Bounds on Be₂H⁷⁺ (isosceles triangle with apex angle 90°, R = 0.8 bohr) carried over from other molecules

Two electrons move in the continuum around fixed nuclei: Be(1) and Be(2) are each a distance R from H, at an angle of 90°, where R = 0.8. In atomic units Ĥ = h₁ + h₂ + 1/r₁₂, with h = −∇²/2 − 4/r_Be(1) − 1/r_H − 4/r_Be(2). Energies omit the nuclear repulsion, 2·4/0.8 + 16/1.1314 ≈ 24.142. The point group is C2v, with Be(1) at (0, 0.57, −0.06), H at (0, 0, 0.50) and Be(2) at (0, −0.57, −0.06). How well do certified results for other charges and sizes bound the energy E of its lowest singlet and triplet, with no new integral?

Bounds are rounded outwards (lower ones down, upper ones up), with L/κ and its weighted sum rounded down and the cost of missing charge up. Percentages come from the printed numbers.

Let another molecule have the certified lower bound L, and fit on some of these centres when enlarged κ times. Scaling gives κT − ΣZ/r + 1/r₁₂ ≥ L/κ with its charges Z, where T is the kinetic energy. Averaging over equivalent placings shares those charges out. From a library of solved molecules of comparable charge and size, a linear program picks some, with weights w that use no more repulsion than Ĥ has (Σw ≤ 1), and leave a share t = 1 − Σwκ ≥ 0 of T. If charges totalling z are missing once w is rounded down, they and tT are bounded like a hydrogenic atom, which costs z²/t for singlets and 5z²/(8t) for triplets. Then E is at least Σ wL/κ less that cost. Each row names a molecule, its charges and the centres that it is put on, and κ is the first two centres' distance here over that in the molecule (rounded up if irrational).

singlets of diatomics | L | κ | Z at Be(1) | Z at H | L/κ | w
Li₂⁴⁺ (3, 3) on Be(1), Be(2) | −13.512 | 1.131371/1.25 ≈ 0.9051 | 3 | 0 | −14.929 | 0.136
Be₂⁶⁺ (4, 4) on Be(1), Be(2) | −20.757 | 1.131371/1.5 ≈ 0.75425 | 4 | 0 | −27.521 | 0.651
N₂¹²⁺ (7, 7) on Be(1), H | −79.698 | 0.8/0.5 = 1.6 | 3.5 | 7 | −49.812 | 0.142
N₂¹²⁺ (7, 7) on Be(1), Be(2) | −79.698 | 1.131371/0.5 ≈ 2.26275 | 7 | 0 | −35.222 | 0.069
weighted sum |  | 0.9974401 | 3.992 | 0.994 | −29.4502 | 0.998

With z = 2·0.008 + 0.006 and t = 0.0025599, E ≥ −29.4502 − 0.1891 = −29.6393.

singlets of up to three centres | L | κ | Z at Be(1) | Z at H | L/κ | w
Li₂H⁵⁺ (3, 1, 3) on Be(1), H, Be(2) | −15.051 | 0.8/1 = 0.8 | 3 | 1 | −18.814 | 0.518
Be₂Li⁹⁺ (4, 3, 4) on Be(1), H, Be(2) | −31.781 | 0.8/0.8 = 1 | 4 | 3 | −31.781 | 0.16
B₂⁸⁺ (5, 5) on Be(1), Be(2) | −32.327 | 1.131371/1.25 ≈ 0.9051 | 5 | 0 | −35.717 | 0.222
N₂¹²⁺ (7, 7) on Be(1), Be(2) | −79.698 | 1.131371/0.5 ≈ 2.26275 | 7 | 0 | −35.222 | 0.098
weighted sum |  | 0.9970817 | 3.99 | 0.998 | −26.2116 | 0.998

With z = 2·0.01 + 0.002 and t = 0.0029183, E ≥ −26.2116 − 0.1659 = −26.3775. From above, the library's best singlet trial function for this shape, that of Li₂H⁵⁺ (3, 1, 3) on Be(1), H, Be(2), with κ = 0.8, has T ≤ 7.626, 1/r₁₂ ≤ 1.012 and Σ1/r ≥ 3.562 at Be(1)/Be(2) and 2.315 at H, so E ≤ 7.626/0.8² + (1.012 − 8·3.562 − 2.315)/0.8 ≤ −25.333.

triplets of diatomics | L | κ | Z at Be(1) | Z at H | L/κ | w
Li₂⁴⁺ (3, 3) on Be(1), H | −12.860 | 0.8/1.25 = 0.64 | 1.5 | 3 | −20.094 | 0.301
B₂⁸⁺ (5, 5) on Be(1), Be(2) | −34.001 | 1.131371/1 ≈ 1.13138 | 5 | 0 | −30.053 | 0.635
CB⁹⁺ (6, 5) on H, Be(1) | −46.157 | 0.8/0.6 = 4/3 | 2.5 | 6 | −34.618 | 0.016
N₂¹²⁺ (7, 7) on Be(1), Be(2) | −65.329 | 1.131371/0.8 ≈ 1.41422 | 7 | 0 | −46.195 | 0.047
weighted sum |  | 37457549/37500000 | 3.9955 | 0.999 | −27.8571 | 0.999

With z = 2·0.0045 + 0.001 and t = 42451/37500000, E ≥ −27.8571 − 0.0553 = −27.9124.

triplets of up to three centres | L | κ | Z at Be(1) | Z at H | L/κ | w
Li₂H⁵⁺ (3, 1, 3) on Be(1), H, Be(2) | −14.547 | 0.8/1 = 0.8 | 3 | 1 | −18.184 | 0.304
Be₂Li⁹⁺ (4, 3, 4) on Be(1), H, Be(2) | −30.386 | 0.8/0.8 = 1 | 4 | 3 | −30.386 | 0.231
Be₂⁶⁺ (4, 4) on Be(1), Be(2) | −22.842 | 1.131371/1 ≈ 1.13138 | 4 | 0 | −20.190 | 0.159
B₂⁸⁺ (5, 5) on Be(1), Be(2) | −34.001 | 1.131371/1 ≈ 1.13138 | 5 | 0 | −30.053 | 0.304
weighted sum |  | 0.99802894 | 3.992 | 0.997 | −24.8935 | 0.998

With z = 2·0.008 + 0.003 and t = 0.00197106, E ≥ −24.8935 − 0.1145 = −25.0080. From above, the library's best triplet trial function for this shape, that of Li₂H⁵⁺ (3, 1, 3) on Be(1), H, Be(2), with κ = 0.8, has T ≤ 9.471, 1/r₁₂ ≤ 0.745 and Σ1/r ≥ 3.770 at Be(1)/Be(2) and 2.136 at H, so E ≤ 9.471/0.8² + (0.745 − 8·3.770 − 2.136)/0.8 ≤ −24.640.

Solving this system directly shows the losses. In brackets is each bound's distance from the direct upper bound, relative to the ionization energy (the ion's ground energy, from a separate trial function, less this level's upper bound: −13.449 + 25.412 = 11.963 for ¹A₁, −13.449 + 24.715 = 11.266 for ³B₂):

spin | direct enclosure | direct, without electron repulsion | carried lower bounds | carried upper bound
singlet | [−25.4127970, −25.4127626] | −26.910 (13%) | −29.6393 (35%), −26.3775 (8.1%) | −25.333 (0.67%)
triplet | [−24.7157239, −24.7156788] | −25.672 (8.5%) | −27.9124 (28%), −25.0080 (2.6%) | −24.640 (0.67%)

The carried bounds alone put the triplet at least 0.3250 above the singlet.